When does the finite-range well (1 − √r)²/√r first bind in the s wave? Pointwise and averaged bounds

Take H = −∇² − g v(r) (ħ = 1, mass ½) in the continuum in three dimensions, with v(r) = (1 − √r)²/√r for r < 1 and v = 0 beyond. Bound states with ℓ = 0 appear at g = g₁, g₂, …. Write the radial function at zero energy as f, and bound g₁ by iterating from f₀ = 1. Compare the start 1 − r⁴/5, and the case of ℓ = 1.

Bounds are rounded outwards (lower ones down, upper ones up), and Temple's parameter ρ is rounded down. Errors and gaps come from the printed numbers.

Let h = Gf be the bounded solution of −h″ − 2h′/r = v f on r ≤ 1 with h′(1) = −h(1), which joins on to the radial function 1/r outside. G has a positive kernel and eigenvalues 1/gⱼ, so g₁ lies between the extremes of f/Gf for any positive f (Collatz–Wielandt). Put fₙ₊₁ = Gfₙ.

v f₀ = 1/√r − 2 + √r
f₁ = 1/15 − 4r^(3/2)/15 + r²/3 − 4r^(5/2)/35
f₀/f₁ has its minimum 1/(1/15) = 15 at r = 0, and has its maximum 1/(2/105) = 105/2 = 52.5 at r = 1.
v f₁ = 1/(15√r) − 2/15 + √r/15 − 4r/15 + 13r^(3/2)/15 − 22r²/21 + 59r^(5/2)/105 − 4r³/35
f₂ = 31/9450 − 4r^(3/2)/225 + r²/45 − 4r^(5/2)/525 + r³/45 − 52r^(7/2)/945 + 11r⁴/210 − 236r^(9/2)/10395 + 2r⁵/525
f₁/f₂ has its minimum (1/15)/(31/9450) = 630/31 ≈ 20.323 at r = 0, and has its maximum (2/105)/(41/51975) = 990/41 ≈ 24.146 at r = 1.
v f₂ = 31/(9450√r) − 31/4725 + 31√r/9450 − 4r/225 + 13r^(3/2)/225 − 22r²/315 + 94r^(5/2)/1575 − 506r³/4725 + 349r^(7/2)/1890 − 271r⁴/1485 + 10561r^(9/2)/103950 − 1576r⁵/51975 + 2r^(11/2)/525
f₃ = 21317/141891750 − 62r^(3/2)/70875 + 31r²/28350 − 62r^(5/2)/165375 + r³/675 − 52r^(7/2)/14175 + 11r⁴/3150 − 376r^(9/2)/155925 + 253r⁵/70875 − 698r^(11/2)/135135 + 271r⁶/62370 − 21122r^(13/2)/10135125 + 197r⁷/363825 − 8r^(15/2)/133875
f₂/f₃ has its minimum (31/9450)/(21317/141891750) = 465465/21317 ≈ 21.835 at r = 0, and has its maximum (41/51975)/(42083/1206079875) = 951405/42083 ≈ 22.608 at r = 1. Then f₄ is found in the same way, but not written out.

G is symmetric, so aᵢ₊ⱼ = ∫₀¹ r² v fᵢ fⱼ dr depends only on i + j, and each aₖ/aₖ₊₁ is a Rayleigh quotient above g₁.
a₀ = 2/5 − 2/3 + 2/7 = 2/105 ≈ 0.01904762
a₁ = 2/75 − 2/45 + 2/105 − 1/15 + 26/135 − 22/105 + 118/1155 − 2/105 = 41/51975 ≈ 0.0007888408, a₀/a₁ = 990/41 ≈ 24.14634
a₂ = 42083/1206079875 ≈ 0.00003489238, a₁/a₂ = 951405/42083 ≈ 22.60782
a₃ ≈ 1.560065×10⁻⁶, a₂/a₃ ≈ 22.36598
a₄ ≈ 6.989392×10⁻⁸, a₃/a₄ ≈ 22.32047

Temple's inequality needs a number ρ ≤ g₂. Here Tr G = ∫₀¹ r v dr = 1/15 ≈ 0.066667, so g₁ ≤ a₁/a₂ ≤ 22.61 gives g₂ ≥ 1/(1/15 − 1/22.61) ≥ 44.5. With ρ = 44.5, g₁ ≥ (ρaₖ₊₁ − aₖ)/(ρaₖ₊₂ − aₖ₊₁) if the numerator is positive, and k = 0 gives about 0.0160558/0.000763870. The row for fₙ gives the extremes of fₙ₋₁/fₙ, and then Temple's lower and Rayleigh's upper bound from the unrounded moments up to a₂ₙ, each pair with its relative gap.

iterate | least ratio | greatest | gap/g₁ | Temple | Rayleigh | gap/g₁
f₁ | 15.0 | 52.5 | 168% | 21.0 | 22.61 | 7.2%
f₂ | 20.3 | 24.2 | 17% | 22.274 | 22.321 | 0.21%
f₃ | 21.83 | 22.61 | 3.5% | 22.3077 | 22.30958 | 0.0084%
f₄ | 22.20 | 22.366 | 0.74% | 22.309046 | 22.309125 | 0.00035%

A validated node count gives 22.3091044 < g₁ < 22.3091045, and g₂ ≈ 108.5. Measured from the middle of that interval, the last step divided the least ratio's error by 4.4 and Rayleigh's by 23. Knowing g₂ ≥ 108 would raise Temple's bound at f₂ to 22.30861, and cut its error from 0.16% to 0.0022%.

Starting instead from f₀ = 1 − r⁴/5:
v f₀ = 1/√r − 2 + √r − r^(7/2)/5 + 2r⁴/5 − r^(9/2)/5
f₁ = 142/2145 − 4r^(3/2)/15 + r²/3 − 4r^(5/2)/35 + 4r^(11/2)/715 − r⁶/105 + 4r^(13/2)/975
f₀/f₁ has its minimum 1/(142/2145) = 2145/142 ≈ 15.106 at r = 0, and has its maximum (4/5)/(128/6825) = 1365/32 = 42.65625 at r = 1.
v f₁ = 142/(2145√r) − 284/2145 + 142√r/2145 − 4r/15 + 13r^(3/2)/15 − 22r²/21 + 59r^(5/2)/105 − 4r³/35 + 4r⁵/715 − 311r^(11/2)/15015 + 166r⁶/5775 − 121r^(13/2)/6825 + 4r⁷/975
f₂ = 181/55692 − 568r^(3/2)/32175 + 142r²/6435 − 568r^(5/2)/75075 + r³/45 − 52r^(7/2)/945 + 11r⁴/210 − 236r^(9/2)/10395 + 2r⁵/525 − r⁷/10010 + 1244r^(15/2)/3828825 − 83r⁸/207900 + 484r^(17/2)/2204475 − 2r⁹/43875
f₁/f₂ has its minimum (142/2145)/(181/55692) = 202776/9955 ≈ 20.369 at r = 0, and has its maximum (128/6825)/(81101/103925250) = 13643520/567707 ≈ 24.033 at r = 1.
a₀ = 2/5 − 2/3 + 2/7 − 4/65 + 4/35 − 4/75 + 2/525 − 2/275 + 2/575 = 31904/1726725 ≈ 0.01847660
a₁ ≈ 0.0007720325, a₀/a₁ ≈ 23.93241
a₂ ≈ 0.00003418514, a₁/a₂ ≈ 22.58386
So a₁/a₂ gives g₁ ≤ 22.59, an error of 1.3% again, and f₁/f₂ lies between 20.3 and 24.1, a gap of 17% again.

For ℓ = 1, the radial function is r f, −h″ − 4h′/r = v f with h′(1) = −3h(1), and aᵢ₊ⱼ = ∫₀¹ r⁴ v fᵢ fⱼ dr. From f₀ = 1:
v f₀ = 1/√r − 2 + √r
f₁ = 1/45 − 4r^(3/2)/27 + r²/5 − 4r^(5/2)/55
f₀/f₁ has its minimum 1/(1/45) = 45 at r = 0, and has its maximum 1/(2/1485) = 1485/2 = 742.5 at r = 1.
v f₁ = 1/(45√r) − 2/45 + √r/45 − 4r/27 + 67r^(3/2)/135 − 922r²/1485 + 19r^(5/2)/55 − 4r³/55
f₂ = 281/935550 − 4r^(3/2)/1215 + r²/225 − 4r^(5/2)/2475 + 2r³/243 − 268r^(7/2)/12285 + 461r⁴/20790 − 76r^(9/2)/7425 + r⁵/550
f₁/f₂ has its minimum (1/45)/(281/935550) = 20790/281 ≈ 73.986 at r = 0, and has its maximum (2/1485)/(101/12162150) = 16380/101 ≈ 162.18 at r = 1.
a₀ = 2/9 − 2/5 + 2/11 = 2/495 ≈ 0.004040404
a₁ = 2/405 − 2/225 + 2/495 − 2/81 + 134/1755 − 922/10395 + 38/825 − 1/110 = 101/4054050 ≈ 0.00002491336, a₀/a₁ = 16380/101 ≈ 162.1782
a₂ ≈ 1.993741×10⁻⁷, a₁/a₂ = 48445155/387692 ≈ 124.9578
a₃ ≈ 1.728118×10⁻⁹, a₂/a₃ ≈ 115.3707
a₄ ≈ 1.542124×10⁻¹¹, a₃/a₄ ≈ 112.0609
Tr G³ = 499/602026425 ≈ 8.2887×10⁻⁷ and g₁ ≤ a₁/a₂ ≤ 125 allow ρ = 146. Temple's quotient at f₂ is about (5.29311×10⁻⁸)/(5.23384×10⁻¹⁰), so the moments give 101.1 ≤ g₁ ≤ 112.1, while f₁/f₂ lies between 73 and 163. These gaps are 10% and 82% of the node count's g₁ ≈ 109.9.